Effective mass along ∇x from the ground state's density, in a body-centred cubic lattice with space group Im3̄m

In the infinite continuum, H = −∇² + (∇²√ρ)/√ρ has ground state √ρ, where

ρ = 1 − 0.1 C₁
C₁ = cos(x + y) + cos(x − y) + cyclic

For small k along ∇x the lowest band is φ|k|². Bound φ = m/m*, which is also a mean-field condensate's superfluid fraction at this density. “+ cyclic” adds the two images, under x → y → z → x, of all the terms before it in its sum.

Bounds are rounded outwards (lower ones down, upper ones up). Percentages come from the printed numbers.

For periodic u, the state √ρ exp(iκ(x + u)) has energy κ²J, where J = ⟨ρ|∇(x + u)|²⟩ is a mean over the cell. The best u is exact to order κ², so φ = min J. Subdivision and a term-by-term estimate prove 0.4 ≤ ρ ≤ 1.21, so φ ≥ 0.4. By Cauchy–Schwarz, any conserved current also gives a lower bound. A uniform one gives φ ≥ 1/⟨1/ρ⟩ ≥ 0.95, and straight streamlines (Leggett) the mean of each line's harmonic mean, φ ≥ 0.97. At fixed x, ρ averages to 1, so no u(x) improves on φ ≤ 1.

Any u has a residual r = ∇·ρ∇(x + u), and correcting it would lower J by exactly ⟨r (−∇·ρ∇)⁻¹ r⟩. Replacing ρ there by its extremes puts the minimum between J − R/0.4 and J − R/1.21, where R = ⟨r (−∇²)⁻¹ r⟩. These five waves are needed, with −∇²f = tf:

wave | t | mean square
f₁ = sin x cos y + sin x cos z | 2 | 1/2
f₂ = sin 2x | 4 | 1/2
f₃ = sin 2x cos y cos z | 6 | 1/8
f₄ = sin x cos 2y cos z + sin x cos y cos 2z | 6 | 1/4
f₅ = sin 2x cos 2y + sin 2x cos 2z | 8 | 1/2

∇x·∇C₁ = −2 f₁. So u = 0 has r = 0.2 f₁ and R = 0.2²×(1/2)/2 ≈ 0.01000, giving 0.975 ≤ φ ≤ 0.992. Next vary u in f₁.

−∇·(C₁∇f₁) = f₁ + 2 f₂ + 6 f₃ + 3 f₄ + 2 f₅

With coefficient c₁, J = 1 − 0.2 c₁ + 0.95 c₁². Near its minimum, u = 0.11 f₁ has J ≈ 0.989495 and
r = −0.009 f₁ + 0.022 f₂ + 0.066 f₃ + 0.033 f₄ + 0.022 f₅.
Then R ≈ 0.000247 (its largest parts being 37% from f₃, 24% from f₂ and 18% from f₄), so 0.98887 ≤ φ ≤ 0.98930. The best u has the symmetry of ∇x·∇ρ, and all such waves up to a cutoff give:

symmetrized waves in u | J ≤ | φ ≥ | φ ≤ | width/(1 − φ) | time
1 with t ≤ 2 | 0.98948 | 0.98895 | 0.98931 | 3.3% | 0.5 ms
4 with t ≤ 6 | 0.989268 | 0.989141 | 0.989226 | 0.79% | 0.4 ms
11 with t ≤ 14 | 0.9892107 | 0.9892089 | 0.9892101 | 0.011% | 0.5 ms
26 with t ≤ 26 | 0.98920980 | 0.98920974 | 0.98920978 | 0.00037% | 0.5 ms

So 1.01090791 ≤ m*/m ≤ 1.01090796. Second order in ρ − 1 gives 1 − 0.01000, which is provably too high, by about 7.3% of 1 − φ.

Changing the modulation gives:

ρ | second order | certified φ
1 − 0.05 C₁ | 0.9975 | [0.9974, 0.9975]
1 + 0.05 C₁ | 0.9975 | [0.9975, 0.9976]